7 repelling beads joined by 11 springs

Classical beads a to g move in three dimensions. Each of the springs ab, ad, bc, be, bf, cd, cg, de, df, ef, eg has the energy r²/2, and each of the 21 pairs of beads adds 1/r, r being their distance. Springs can cross. Enclose the lowest energy E₀.

Bounds are rounded outwards (lower ones down, upper ones up), the best c down, and energies in other dimensions up. Gaps come from the printed bounds.

For any w > 0, 1/r ≥ m(w) − wr²/2 with m = (3/2)w^(1/3), and equality at w = 1/r³. Giving each pair a weight w leaves Σ m(w) plus a quadratic form in the positions, with the matrix Ω = L − L(w), where L is the springs' graph Laplacian and L(w) that of the weights. So Ω ⪰ 0 proves E₀ ≥ Σ m(w).

Equal weights. The degrees are 2, 4, 3, 4, 4, 3, 2, and det(λ − L) = λ(λ − 4)(λ⁵ − 18λ⁴ + 122λ³ − 388λ² + 578λ − 322). Its lowest nonzero root, 1.4892, must cover the eigenvalue 7w of L(w), so w = 0.2127 (rounded down) and E₀ ≥ 18.80.

Paths. There are 11, 9, 1 pairs at graph distances D = 1, 2, 3. Try w = c/D³. By Cauchy–Schwarz a pair's r² is at most D times the sum of r² along a shortest path, so it loads each spring there by c/D², shared equally among such paths. The loads, divided by c, are
eg: 1 + (7/3)/4 + (1/2)/9 = 1.6389
bc cd: 1 + (25/12)/4 + (1/4)/9 = 1.5486
ab ad: 1 + (7/4)/4 + (1/2)/9 = 1.4931
be de: 1 + (19/12)/4 + (1/4)/9 = 1.4236
cg: 1 + (4/3)/4 + (1/2)/9 = 1.3889
bf df: 1 + (5/4)/4 = 1.3125
ef: 1 + 1/4 = 1.25
Loads up to 1 keep Ω ⪰ 0, so c ≈ 0.6102. The unrounded c gives m ≈ 1.2723, 0.6361, 0.4241 and E₀ ≥ 20.14. Testing Ω directly allows c = 0.7322, for 21.40.

Free weights. E is convex in the Gram matrix of the beads, so its minimum in 6 dimensions is easy to find, and its unrounded distances give the best w, here rounded down.
pairs | D | r | w | m
ab ad | 1 | 1.202 | 0.576 | 1.24805
bc cd | 1 | 1.235 | 0.531 | 1.21466
be de | 1 | 1.160 | 0.64 | 1.29266
bf df | 1 | 1.133 | 0.687 | 1.32356
cg | 1 | 1.156 | 0.646 | 1.29669
ef | 1 | 1.022 | 0.937 | 1.46781
eg | 1 | 1.228 | 0.54 | 1.22149
ac | 2 | 1.809 | 0.168 | 0.82768
ae | 2 | 2.074 | 0.112 | 0.72304
af | 2 | 1.680 | 0.211 | 0.89300
bd | 2 | 1.120 | 0.712 | 1.33942
bg dg | 2 | 1.926 | 0.14 | 0.77887
ce | 2 | 1.291 | 0.464 | 1.16126
cf | 2 | 1.937 | 0.137 | 0.77327
fg | 2 | 2.237 | 0.0893 | 0.67046
ag | 3 | 2.813 | 0.0449 | 0.53314
Ω has the diagonal 0.312, 0.714, 0.523, 0.714, 0.667, 0.252, 0.4, and exact elimination finds only the positive pivots 0.312, 0.138, 0.01, 0.003, 0.154, 0.001. So E₀ ≥ 22.6228. Weights of 14 digits (<0.01 s) give 22.629209, and with the best of 150 descents in 3D,
22.629209 ≤ E₀ ≤ 22.629210.

Relative to the upper bound, the gap is 17% with equal weights, 11% with paths, 5.4% with the best c and under 0.0001% with free weights. The relaxed optimum spans 3 dimensions (numerically), with Σx² = 4.84, 2.03, 0.627 along its principal axes. The best energies found in 1D (27.0806) and in 2D (23.2670) obey the same bound.